Lehmann's bounds on two ¹A′ levels of BeH₂⁴⁺ (triangle with sides R and 3R/2 at 90°, R = 1.25 bohr)

Two electrons move in the continuum around fixed nuclei: H(1) is a distance R from H(2) and Be is 3R/2 from it, at an angle of 90°, where R = 1.25. In atomic units Ĥ = h₁ + h₂ + 1/r₁₂, with h = −∇²/2 − 1/r_H(1) − 1/r_H(2) − 4/r_Be. Energies omit the nuclear repulsion, 1/1.25 + 4/1.875 + 4/2.2535 ≈ 4.708. The point group is Cs, with H(1) at (1.63, 0, 0), H(2) at (0.83, −0.96, 0) and Be at (−0.61, 0.24, 0). In the sector ¹A′ (totally symmetric), the levels are E₀ ≤ E₁ ≤ …, with each multiplet counted once. Enclose the lowest few together.

Energy bounds are rounded outwards (lower ones and ρ down, upper ones up), and certified gaps are rounded up. The height above E₀ and its percentage come from the printed bounds.

The states of h below −1.59 are counted by the eigenvalues above 1 of its Birman–Schwinger kernel. Expanding that in 1518 Sturmians, with a bound on the rest, shows that eigenvalue number 12 is at most 0.969, so there are only 11: 8×a′ + 3×a″. Gaussian orbitals |i⟩ approximate those, and 11×a′ + 4×a″ more allow for correlation. Bounds on their residuals prove h ≥ Σ eᵢ|i⟩⟨i| − 1.59(1 − P), where P projects on all 26. These are the main ones used below, with their radius about the centre of charge, their mean inverse distance from each kind of centre (which shows where they sit) and their e:

orbital | √⟨r²⟩ | ⟨1/r_H(1)⟩ | ⟨1/r_H(2)⟩ | ⟨1/r_Be⟩ | e
1a′ | 0.782 | 0.45 | 0.54 | 4.00 | −8.981
2a′ | 1.27 | 0.86 | 1.11 | 0.82 | −3.603
3a′ | 1.41 | 0.50 | 0.56 | 0.98 | −2.968
4a′ | 1.8 | 0.34 | 0.39 | 1.04 | −2.718
5a′ | 1.7 | 0.97 | 0.81 | 0.78 | −2.456
6a′ | 1.9 | 0.75 | 0.86 | 0.59 | −2.105
7a′ | 2.6 | 0.45 | 0.52 | 0.48 | −1.716

Without repulsion a configuration has its bare energy, the sum of its e. A state with an electron outside P is only known to lie above −8.981 − 1.59 = −10.571, a ceiling on every bound from these orbitals. Bazley's projection restores part of the repulsion: by Cauchy–Schwarz, 1/r₁₂ is at least the operator that is (Q r₁₂ Q)⁻¹ on a set Q of configurations and 0 elsewhere, so that replacement lowers every level.

Alone in Q, a configuration is lifted by 1/⟨r₁₂⟩, which is less than its true ⟨1/r₁₂⟩, while the others stay at their bare energies. The lowest few are:

sector | configuration | bare | ⟨r₁₂⟩ | bare + 1/⟨r₁₂⟩ | ⟨1/r₁₂⟩
¹A′ | (1a′)² | −8.981 − 8.981 = −17.962 | 0.5473 | −16.13 | 2.50
¹A′ | 1a′ 2a′ | −8.981 − 3.603 = −12.584 | 1.606 | −11.96 | 0.816
¹A′ | 1a′ 3a′ | −8.981 − 2.968 = −11.949 | 1.301 | −11.18 | 1.02
¹A′ | 1a′ 4a′ | −8.981 − 2.718 = −11.699 | 1.377 | −10.97 | 1.01
¹A′ | 1a′ 5a′ | −8.981 − 2.456 = −11.437 | 1.941 | −10.92 | 0.775
¹A′ | 1a′ 6a′ | −8.981 − 2.105 = −11.086 | 2.132 | −10.62 | 0.600
¹A′ | 1a′ 7a′ | −8.981 − 1.716 = −10.697 | 2.623 | −10.32 | 0.476

That projection supplies a ρ ≤ Eₙ. Take the lowest n Ritz functions ψ of K correlated Gaussians, with upper bounds λ and residuals r = (Ĥ − λ)ψ. If their matrix of (Ĥ − x)(Ĥ − ρ) has k negative eigenvalues, then at least k levels lie between x and ρ, so Eₙ₋ₖ > x. That is Lehmann's bound. Even with half its kinetic energy, h is certified to stay above −18.5. So with T the electrons' kinetic energy and any s > 0, Ĥ + c ≥ (T + s)/2 for c = 37 + s/2. Dividing the product by Ĥ + c gives a weighted bound, in which (ρ + c)μ takes the place of ‖r‖² when x is near λ, for a certified μ ≥ 2⟨r|(T + s)⁻¹|r⟩. For comparison, "one by one" estimates the gap from applying that to single functions from the top down, each taking as its ρ the better of the result for the level above and Bazley's bound on it.

¹A′ has 19·20/2 (a′⊗a′) + 7·8/2 (a″⊗a″) = 218 configurations. With Q made from the lowest orbitals:

orbitals | size of Q | E₀ ≥ | E₁ ≥ | E₂ ≥
1 | 1 | −16.135 | −12.584 | −11.949
2 | 3 | −16.121 | −11.952 | −11.949
3 | 6 | −16.119 | −11.951 | −11.699
4 | 7 | −16.117 | −11.951 | −11.699
6 | 16 | −16.072 | −11.921 | −11.181
11 | 42 | −16.067 | −11.914 | −11.173
18 | 106 | −16.015 | −11.900 | −11.137
26 | 218 | −15.781 | −11.876 | −11.103

Take n = 2, ρ = −11.103, s = 10 and c = 42. In brackets is each Ritz value's gap to its weighted lower bound, with both rounded outwards:

K | λ₀ | λ₁ | seconds
8 | −15.582 (3.094) | −11.722 (4.402) | 0.5
16 | −15.606 (0.158) | −11.826 (1.881) | 0.9
32 | −15.614 (0.032) | −11.855 (0.459) | 1.8
64 | −15.6158 (0.0036) | −11.861 (0.064) | 5.4
128 | −15.61600 (0.00037) | −11.8617 (0.0063) | 16
256 | −15.616016 (0.000088) | −11.8617 (0.0015) | 47

At K = 256, the certified gaps compare with the estimates from the matrix's diagonal alone:

level | ‖r‖²/(ρ − λ) | unweighted gap | μ(ρ + c)/(ρ − λ) | weighted gap | one by one
E₀ | 1.81/4.513016 ≈ 0.40 | 0.41 | 1.27×10⁻⁵·30.897/4.513016 ≈ 8.7×10⁻⁵ | 0.000088 | 0.00010
E₁ | 1.33/0.7587 ≈ 1.8 | 1.8 | 3.33×10⁻⁵·30.897/0.7587 ≈ 0.0014 | 0.0015 | 0.0014

level | leading configurations (uncertified) | best enclosure | height above E₀
E₀ | (1a′)² 98% | [−15.616104, −15.616016] | —
E₁ | 1a′ 2a′ 93%, 1a′ 5a′ 5% | [−11.8632, −11.8617] | [3.752816, 3.754404] (±0.021%)